A quadrilateral in the magnetic field B = 0.5

The vertices are (0, 0), (8, 1), (7, 7) and (0, 6). Bound the lowest eigenvalue λ₁ of the continuum (−i∇ − A)², with curl A = B and hard walls.

Bounds, including that on |A|, are rounded outwards (lower ones down, upper ones up). Percentages come from the printed bounds.

The flux is 0.5×45.5/2π = 3.62 quanta. Take A = B(−0.5y + 1.6, 0.5x − 1.9).

corner | A/B | squared
(0, 0) | (1.6, −1.9) | 6.17
(8, 1) | (1.1, 2.1) | 5.62
(7, 7) | (−1.9, 1.6) | 6.17
(0, 6) | (−1.4, −1.9) | 5.57

So |A| ≤ 2.49B, and by the triangle inequality no √λₙ moves faster than 2.49 per unit of B. If the bound so carried for level n exceeds Ritz value n − 1, Lehmann–Goerisch restores tight lower bounds below n. Each step thus spends at least one level. At B = 0, where Lehmann–Goerisch starts the chain from Liu's bound on a higher level, 0.44614 ≤ λ₁ ≤ 0.44615. Each row carries one bound to the next field, checks it against the Ritz value below it, and encloses λ₁ there.

at the old B | new B | carried bound | Ritz | λ₁
λ₂₈ ≥ 9.142 | 0.005 | (√9.142 − 0.01245)² ≥ 9.066 | λ₂₇ ≤ 8.874 | 0.4461 to 0.4462
λ₂₄ ≥ 8.311 | 0.045 | (√8.311 − 0.0996)² ≥ 7.746 | λ₂₃ ≤ 7.546 | 0.4475 to 0.4476
λ₂₀ ≥ 6.992 | 0.05 | (√6.992 − 0.01245)² ≥ 6.926 | λ₁₉ ≤ 6.680 | 0.4479 to 0.4480
λ₁₉ ≥ 6.602 | 0.055 | (√6.602 − 0.01245)² ≥ 6.538 | λ₁₈ ≤ 6.435 | 0.4482 to 0.4483
λ₁₈ ≥ 6.360 | 0.08 | (√6.360 − 0.06225)² ≥ 6.049 | λ₁₇ ≤ 5.977 | 0.4506 to 0.4507
λ₁₇ ≥ 5.928 | 0.105 | (√5.928 − 0.06225)² ≥ 5.628 | λ₁₆ ≤ 5.531 | 0.4539 to 0.4540
λ₁₆ ≥ 5.499 | 0.13 | (√5.499 − 0.06225)² ≥ 5.210 | λ₁₅ ≤ 5.135 | 0.4580 to 0.4581
λ₁₅ ≥ 5.123 | 0.145 | (√5.123 − 0.03735)² ≥ 4.955 | λ₁₄ ≤ 4.867 | 0.4609 to 0.4610
λ₁₄ ≥ 4.835 | 0.15 | (√4.835 − 0.01245)² ≥ 4.780 | λ₁₃ ≤ 4.699 | 0.4619 to 0.4620
λ₁₂ ≥ 4.600 | 0.19 | (√4.600 − 0.0996)² ≥ 4.182 | λ₁₁ ≤ 4.132 | 0.4714 to 0.4715
λ₁₁ ≥ 4.118 | 0.245 | (√4.118 − 0.13695)² ≥ 3.580 | λ₁₀ ≤ 3.543 | 0.4879 to 0.4880
λ₁₀ ≥ 3.540 | 0.27 | (√3.540 − 0.06225)² ≥ 3.309 | λ₉ ≤ 3.290 | 0.4967 to 0.4968
λ₉ ≥ 3.267 | 0.295 | (√3.267 − 0.06225)² ≥ 3.045 | λ₈ ≤ 3.017 | 0.5063 to 0.5064
λ₇ ≥ 2.903 | 0.375 | (√2.903 − 0.1992)² ≥ 2.263 | λ₆ ≤ 2.246 | 0.5422 to 0.5423
λ₆ ≥ 2.243 | 0.395 | (√2.243 − 0.0498)² ≥ 2.096 | λ₅ ≤ 2.059 | 0.5523 to 0.5524
λ₅ ≥ 2.057 | 0.44 | (√2.057 − 0.11205)² ≥ 1.748 | λ₄ ≤ 1.705 | 0.5768 to 0.5769
λ₄ ≥ 1.704 | 0.5 | (√1.704 − 0.1494)² ≥ 1.336 | λ₃ ≤ 1.285 | 0.612691 to 0.612693

After 17 steps with 561 quintic functions (4.8 s), 0.612691 ≤ λ₁ ≤ 0.612693, a width of 0.0012% of the magnetic shift, which is about 0.612693 − 0.44614 = 0.166553. Also 0.8699 ≤ λ₂ ≤ 0.8700 and 1.284 ≤ λ₃ ≤ 1.285. The Landau bound λ₁ ≥ B reaches 82% of λ₁, and the diamagnetic bound, which is the field-free 0.44614, reaches 73%. Uncertified, the field-free state has the position covariance C ≈ [1.85, 0.11; 0.11, 1.20], so its shift B² det C/tr C ≈ 0.181 in the best linear gauge is 1.09 times the true one.